Anticommuting sets for the transverse-field Ising model on an infinite orthogonal-dimer chain

Each site has a spin ½ with Pauli matrices X, Y, Z, and a string is a product of these. H is the sum of h over all shifts of the site numbers by multiples of 4. Enclose the ground-state energy per cell, e₀, for
  (a) h = Z₁Z₂ + Z₁Z₃ + Z₂Z₃ + Z₂Z₄ + Z₃Z₄ + Z₄Z₅ − 4X₁ − X₂ − X₃ − X₄
  (b) h = −3Z₁Z₂ − 3Z₁Z₃ − 3Z₂Z₃ − 3Z₂Z₄ − 3Z₃Z₄ − 3Z₄Z₅ − 2X₁ − 2X₂ − 2X₃ − 2X₄
  (c) h = 2Z₁Z₂ + 2Z₁Z₃ + Z₂Z₃ + 4Z₂Z₄ + 4Z₃Z₄ + 2Z₄Z₅ − X₁ − 2X₂ − 2X₃ − 2X₄

Bounds are rounded outwards (lower ones down, upper ones up). Percentages come from the rounded numbers as printed.

(a) Giving each term its own lowest eigenvalue, e₀ ≥ −13. After averaging the state over shifts, a string and its shifts have the same mean. These terms anticommute:
  Z₁Z₂ with X₁, X₂
  Z₁Z₃ with X₁, X₃
  Z₂Z₃ with X₂, X₃
  Z₂Z₄ with X₂, X₄
  Z₃Z₄ with X₃, X₄
  Z₄Z₅ with X₄, X₅
A sum Σ aP of mutually anticommuting strings squares to Σ a², so it is at least −√(Σ a²). Splitting the terms into such groups,
  −4X₁ + Z₁Z₂ ≥ −√(16 + 1) = −√17
  −X₂ + Z₂Z₃ ≥ −√(1 + 1) = −√2
  −X₃ + Z₁Z₃ ≥ −√(1 + 1) = −√2
  −X₄ + Z₂Z₄ ≥ −√(1 + 1) = −√2
  Z₃Z₄ + Z₄Z₅ ≥ −2 (term by term)
and e₀ ≥ −2 − 3√2 − √17 ≥ −10.3658.

Putting a = ⟨P⟩ gives Σ⟨P⟩² ≤ 1 on any such set. These inequalities can be added with weights, even where the sets overlap. The weighted sets
  5 × {Z₁Z₂, X₁}
  5 × {Z₁Z₃, X₁}
  4 × {Z₂Z₃, X₂}
  4 × {Z₂Z₄, X₄}
  4 × {Z₃Z₄, X₃}
  5 × {Z₄Z₅, X₅}
add up to 5⟨Z₁Z₂⟩² + 5⟨Z₁Z₃⟩² + 4⟨Z₂Z₃⟩² + 4⟨Z₂Z₄⟩² + 4⟨Z₃Z₄⟩² + 5⟨Z₄Z₅⟩² + 15⟨X₁⟩² + 4⟨X₂⟩² + 4⟨X₃⟩² + 4⟨X₄⟩² ≤ 27. By Cauchy–Schwarz, with each squared coupling divided by its coefficient in that sum,
  ⟨h⟩² ≤ 27·(1/5 + 1/5 + 1/4 + 1/4 + 1/4 + 1/5 + 16/15 + 1/4 + 1/4 + 1/4) = 171/2,
so e₀ ≥ −3√38/2 ≥ −9.2467.

For an upper bound, start from the state with X₁ = X₂ = X₃ = X₄ = 1, repeated every four sites. With c = cos θ and s = sin θ, U = exp(iθG/2) has U†PU = cP + i·sPG if P anticommutes with G. Apply U, with all its repeats, in turn for
  G = Z₃Y₄, c₁ = 15/17, s₁ = −8/17
  G = Z₂Y₄, c₂ = 12/13, s₂ = −5/13
  G = Z₄Y₅, c₃ = 40/41, s₃ = −9/41
Only products of the fixed strings have nonzero means in the starting state, so ⟨Z₁Z₂⟩ = ⟨Z₁Z₃⟩ = ⟨Z₂Z₃⟩ = 0, ⟨Z₂Z₄⟩ = c₁s₂ = −75/221, ⟨Z₃Z₄⟩ = s₁c₂ = −96/221, ⟨Z₄Z₅⟩ = s₃ = −9/41, ⟨X₁⟩ = c₃ = 40/41, ⟨X₂⟩ = c₂ = 12/13, ⟨X₃⟩ = c₁ = 15/17, ⟨X₄⟩ = c₁c₂c₃ = 7200/9061. This gives ⟨h⟩ = −75/221 − 96/221 − 9/41 − 4·(40/41) − 12/13 − 15/17 − 7200/9061 ≤ −7.4957.

Hence −9.2467 ≤ e₀ ≤ −7.4957, a gap of 23% of the trial energy's depth below the spectrum's mean (at 0). A ring of 12 sites gives −7.735 (uncertified).

(b) Term by term, e₀ ≥ −26. Grouping the terms,
  −2X₁ − 3Z₁Z₂ ≥ −√(4 + 9) = −√13
  −2X₂ − 3Z₂Z₃ ≥ −√(4 + 9) = −√13
  −2X₃ − 3Z₁Z₃ ≥ −√(4 + 9) = −√13
  −2X₄ − 3Z₂Z₄ ≥ −√(4 + 9) = −√13
  −3Z₃Z₄ − 3Z₄Z₅ ≥ −6 (term by term)
and e₀ ≥ −6 − 4√13 ≥ −20.4223.

The weighted sets
  2 × {Z₁Z₂, X₁}
  1 × {Z₁Z₃, X₁}
  1 × {Z₁Z₃, X₃}
  2 × {Z₂Z₃, X₂}
  1 × {Z₂Z₄, X₂}
  1 × {Z₂Z₄, X₄}
  2 × {Z₃Z₄, X₃}
  2 × {Z₄Z₅, X₄}
add up to 2⟨Z₁Z₂⟩² + 2⟨Z₁Z₃⟩² + 2⟨Z₂Z₃⟩² + 2⟨Z₂Z₄⟩² + 2⟨Z₃Z₄⟩² + 2⟨Z₄Z₅⟩² + 3⟨X₁⟩² + 3⟨X₂⟩² + 3⟨X₃⟩² + 3⟨X₄⟩² ≤ 12. By Cauchy–Schwarz,
  ⟨h⟩² ≤ 12·(9/2 + 9/2 + 9/2 + 9/2 + 9/2 + 9/2 + 4/3 + 4/3 + 4/3 + 4/3) = 388,
so e₀ ≥ −2√97 ≥ −19.6978.

For an upper bound, take these blocks side by side (unnormalized, with Z = 1 on ↑), repeated every four sites:
  7|↑↑⟩ + |↑↓⟩ + |↓↑⟩ on sites 1 and 2, with ⟨X₁⟩ = ⟨X₂⟩ = 14/51, ⟨Z₁⟩ = ⟨Z₂⟩ = 49/51, ⟨Z₁Z₂⟩ = 47/51
  7|↑↑⟩ + |↑↓⟩ + |↓↑⟩ on sites 3 and 4, with ⟨X₃⟩ = ⟨X₄⟩ = 14/51, ⟨Z₃⟩ = ⟨Z₄⟩ = 49/51, ⟨Z₃Z₄⟩ = 47/51
A term's mean is the product of its parts' means in the blocks. This gives ⟨h⟩ = −3·(47/51) − 3·(49/51)·(49/51) − 3·(49/51)·(49/51) − 3·(49/51)·(49/51) − 3·(47/51) − 3·(49/51)·(49/51) − 2·(14/51) − 2·(14/51) − 2·(14/51) − 2·(14/51) = −5434/289 ≤ −18.8027.

Hence −19.6978 ≤ e₀ ≤ −18.8027, a gap of 4.8% of the trial energy's depth below the spectrum's mean (at 0). A ring of 12 sites gives −18.895.

(c) Term by term, e₀ ≥ −22. Grouping the terms,
  −X₁ + 2Z₁Z₂ ≥ −√(1 + 4) = −√5
  −2X₂ + 4Z₂Z₄ ≥ −√(4 + 16) = −2√5
  −2X₃ + 2Z₁Z₃ ≥ −√(4 + 4) = −2√2
  −2X₄ + 4Z₃Z₄ ≥ −√(4 + 16) = −2√5
  Z₂Z₃ + 2Z₄Z₅ ≥ −3 (term by term)
and e₀ ≥ −3 − 2√2 − 5√5 ≥ −17.0088.

The weighted sets
  2 × {Z₁Z₂, X₂}
  2 × {Z₁Z₃, X₁}
  1 × {Z₂Z₃, X₂}
  2 × {Z₂Z₄, X₂}
  2 × {Z₂Z₄, X₄}
  4 × {Z₃Z₄, X₃}
  2 × {Z₄Z₅, X₄}
add up to 2⟨Z₁Z₂⟩² + 2⟨Z₁Z₃⟩² + ⟨Z₂Z₃⟩² + 4⟨Z₂Z₄⟩² + 4⟨Z₃Z₄⟩² + 2⟨Z₄Z₅⟩² + 2⟨X₁⟩² + 5⟨X₂⟩² + 4⟨X₃⟩² + 4⟨X₄⟩² ≤ 15. By Cauchy–Schwarz,
  ⟨h⟩² ≤ 15·(4/2 + 4/2 + 1 + 16/4 + 16/4 + 4/2 + 1/2 + 4/5 + 4/4 + 4/4) = 549/2,
so e₀ ≥ −3√122/2 ≥ −16.5681.

For an upper bound, start from the uniform mixture with Z₁Z₂ = Z₁Z₃ = Z₃Z₄ = Z₄Z₅ = −1, repeated every four sites. Apply U, with all its repeats, in turn for
  G = Z₁Y₃, c₁ = 12/13, s₁ = 5/13
  G = Z₁Y₂, c₂ = 12/13, s₂ = 5/13
  G = Y₄Z₅, c₃ = 40/41, s₃ = 9/41
Then ⟨Z₁Z₂⟩ = −c₂ = −12/13, ⟨Z₁Z₃⟩ = −c₁ = −12/13, ⟨Z₂Z₃⟩ = c₁c₂ = 144/169, ⟨Z₂Z₄⟩ = −c₂c₃ = −480/533, ⟨Z₃Z₄⟩ = −c₁c₃ = −480/533, ⟨Z₄Z₅⟩ = −c₃ = −40/41, ⟨X₁⟩ = 0, ⟨X₂⟩ = s₂ = 5/13, ⟨X₃⟩ = s₁ = 5/13, ⟨X₄⟩ = s₃ = 9/41. This gives ⟨h⟩ = 2·(−12/13) + 2·(−12/13) + 144/169 + 4·(−480/533) + 4·(−480/533) + 2·(−40/41) − 2·(5/13) − 2·(5/13) − 2·(9/41) ≤ −13.9734.

Hence −16.5681 ≤ e₀ ≤ −13.9734, a gap of 19% of the trial energy's depth below the spectrum's mean (at 0). A ring of 12 sites, which the trial state does not fit, gives −13.005.